Magnetization steps of spins 1/2 and 1 on a ring of 5 with one edge capped

Sites 1, 2 have spin s = 1/2; sites 3, 4, 5, 6 have spin s = 1. H = Σ J Sᵢ·Sⱼ over 7 bonds:
J = 2 on 1–2, 1–5, 1–6, 2–3, 2–6
J = 1 on 3–4, 4–5
Bound the lowest energy E(S) of each total spin. With M the total Sᶻ, which M are provably the ground state's in H − hM?

Bounds on E(S) are rounded outwards (lower ones down, upper ones up), and the largest ε is rounded up. Gaps, steps and percentages come from the printed numbers.

The polarized state has E(5) = 0.5 + 6×1 = 6.5. A magnon Σ uᵢS⁻ᵢ lowers this by ε if εuᵢ = Σⱼ J sⱼ(uᵢ − uⱼ). Here Σⱼ J sⱼ is 5 on {1,2} and 2 on {3,4,5,6}, which leads to ε(ε² − 8ε + 10)(ε³ − 10ε² + 28ε − 20) = 0. The largest ε is the top root of ε² − 8ε + 10, just under 6.4495. With each spin split into 2s spins 1/2, magnons are bosons whose hard cores and SᶻSᶻ repulsion (J > 0) only raise the energy, so E(5 − k) ≥ 6.5 − 6.4495k, and ε is the saturation field.

For S = 2, split H − 2M into solvable pieces, whose minima add up to a lower bound. S(A) sums the spins on the sites A, and a ⊗ b → c gives the sizes of two spins and of their sum. M′ is a piece's own M:
  2 S₁·S₅ is least at 1/2 ⊗ 1 → 1/2: 2×(−1) = −2; likewise S₂·S₃
  S₄·S(3,5) − 2M′ is least at 1 ⊗ 2 → 1: −3 − 2×1 = −5
  S(1,2,6)² − 2M′ is least at spin 0: 0 − 2×0 = 0
The pieces' fields total 2 on every site. Subtract the squares' s(s+1) terms, 3.5. The sum is −2×2 − 5 − 3.5 = −12.5, so at M = S, E(S) ≥ −12.5 + 2S.

A moment bound minimizes ⟨H⟩ requiring only ⟨O†O⟩ ≥ 0 for spin polynomials O of a given degree (at degree 3, scalars and vectors on connected sites), and that S² acts as S(S+1) in the moments used. From degree 2 it also uses two facts about a sector's lowest state: ⟨[H, Sᵢ·Sⱼ×Sₖ]⟩ = 0, and ⟨[O, [H, O]]⟩ ≥ 0 for O = Σ c Sᵢ·Sⱼ. At S = 2 the sizes are 9 (<0.1 s), 60 (<0.1 s) and 130 (<0.1 s) moments. Certified bounds on E(S), with the pieces retuned for each S:
S | multiplets | magnons ≥ | pieces ≥ | degree 1 ≥ | degree 2 ≥ | degree 3 ≥ | trial ≤
4 | 5 | 0.050 | −0.500 | −4.073 | 0.001 | 0.050 | 0.051
3 | 13 | −6.399 | −5.500 | −7.594 | −4.215 | −4.154 | −4.148
2 | 21 | −12.849 | −8.500 | −10.216 | −6.839 | −6.764 | −6.745
1 | 21 | −19.298 | −9.500 | −11.953 | −8.386 | −8.352 | −8.349
0 | 9 | −25.748 | −9.500 | −9.953 | −6.941 | −6.708 | −6.672

Relative to the spectrum's width, about 6.5 + 8.349 = 14.849, the worst gaps to the trial energies are 128% for magnons (at S = 0), 19% for pieces (at S = 0), 28% for degree 1 (at S = 4), 1.8% for degree 2 (at S = 0) and 0.24% for degree 3 (at S = 0).

M = S is lowest wherever its trial energy − hS is below the lower bound − hS′ of every other spin S′. That proves these steps below saturation:
  M = 1 between h = 0 and −6.764 + 8.349 = 1.585
  M = 2 between h = −6.745 + 8.352 = 1.607 and −4.154 + 6.745 = 2.591
  M = 3 between h = −4.148 + 6.764 = 2.616 and 0.05 + 4.148 = 4.198
  M = 4 between h = 0.051 + 4.154 = 4.205 and 6.5 − 0.051 = 6.449
The widest of these, at 4/5 of the full M, spans 35% of the saturation field. With the upper and lower bounds swapped, the same test shows that S = 0 is never lowest at any h ≥ 0.